One electron on the bare nuclei of C₃H₄ClN (SMILES N#CCCCl)

The 9 nuclei of C₃H₄ClN are fixed by this idealized Z-matrix, in bohr and degrees:
N1
C2 N1 2.2
C3 C2 2.75 N1 180
C4 C3 2.85 C2 110
Cl5 C4 3.35 C3 110 C2 180
H6 C3 2.05 C2 110 C4 120
H7 C3 2.05 C2 110 C4 −120
H8 C4 2.05 C3 111 C2 −60
H9 C4 2.05 C3 111 C2 60
One nonrelativistic electron in ℝ³ has H = −½Δ − Σ Zᵢ/rᵢ in atomic units. We enclose the deepest levels of this ion, C₃H₄ClN⁴⁵⁺.

Bounds are rounded outwards (lower ones down, upper ones up). Percentages come from the printed numbers.

Near a nucleus Z, the other 8 attract by Φ + U₁ + U₂ + …, where the multipole Uₗ has the angular mean square (Mₗrˡ)²/(2l+1), so M₁ is the field. Its 1s level should be near e = −Z²/2 − Φ. Distances are shown rounded, but all sums use them unrounded.
Cl5: Φ = 7/9.65 + 6/7.56 + 6/5.09 + 6/3.35 + 2×1/5.40 + 2×1/4.45 ≈ 5.309, so e ≈ −149.809. The fields, 0.53 from C4, 0.23 from C3, 0.10 from C2, 0.075 from N1 and 4 more, combine to M₁ = 1.06; M₂ = 0.229 and M₃ = 0.054.

Cutting space into disjoint balls and their exterior, with Neumann conditions, lowers every level. For a nucleus alone in a ball of radius d, the slopes of hydrogen's regular s and p solutions at Zd give floors, in units of Z²: Cl (d = 0.9) has its first two levels above −0.501×289 and −0.126×289; N (d = 0.7) has no level under −0.508×49; C (d = 0.7) has no level under −0.522×36; H (d = 0.6) has no level under −2.557. In Cl5's ball the others attract by at most Σ Z/(distance − 0.9) ≈ 7/8.75 + 6/6.66 + 6/4.19 + 6/2.45 + 2×1/4.50 + 2×1/3.55, which rounds up to 6.6. The exterior's potential is harmonic, so it is lowest on some ball's surface. For each ball, here are that attraction, the floors under its first two levels, and the floor under the potential on its surface.
ball | others | first | second | surface
N1 | 9.1 | −34.0 | – | −19.1
C2 | 12.7 | −31.5 | – | −21.3
C3 | 13.4 | −32.2 | – | −22.0
C4 | 14.1 | −32.9 | – | −22.7
Cl5 | 6.6 | −151.4 | −43.1 | −25.5
H8 (the worst H) | 13.6 | −16.2 | – | −15.3
So at most one level lies under ρ = −43.1, set by Cl5's second level, and the ground energy is at least −151.4, against −1058 for the united atom. The balls tried give no ρ a full hartree above the 1s levels of C and N, so those aren't enclosed.

With that count, Temple's lower bound lies about σ²/(−43.1 − e) under the energy of a trial function with variance σ². A plain 1s has σ² ≈ M₁²/Z² + 9M₂²/2Z⁴ + 45M₃²/Z⁶. The factor 1 + Σ Uₗ(1/(lZ²) + r/((l+1)Z)), over l ≤ L, cancels those multipoles and gains about 9M₁²/4Z⁴ + 15M₂²/2Z⁶ + 525M₃²/8Z⁸.
Cl5: σ² ≈ 1.06²/289 + 0.229²/18560 + 0.054²/536390 ≈ 0.0039, and with every remainder bounded it is at most 0.0039, costing 0.0039/107 = 3.6×10⁻⁵. Polarizing gains 3.0×10⁻⁵ + 1.6×10⁻⁸ + 2.7×10⁻¹¹, and leaves σ² ≤ 3.1×10⁻⁶, 1.3×10⁻⁸, 6.6×10⁻⁹ for L = 1, 2, 3.

Temple's and Ritz's bounds take 90 ms of interval arithmetic. The table has the level's enclosure without polarization, its widths before rounding as L grows, and the best enclosure.
level | near | L=0 | widths at L=1, 2, 3 | best | width/Φ
1 | Cl5 | [−149.809007, −149.808970] | 3×10⁻⁸, 1×10⁻¹⁰, 7×10⁻¹¹ | [−149.809000628, −149.809000627] | 2×10⁻⁸%

To more digits Cl5's e is in [−149.8089705, −149.8089704], so level 1 lies between 3.01×10⁻⁵ and 3.03×10⁻⁵ below it. The balls' −151.4 was 1.1% too low.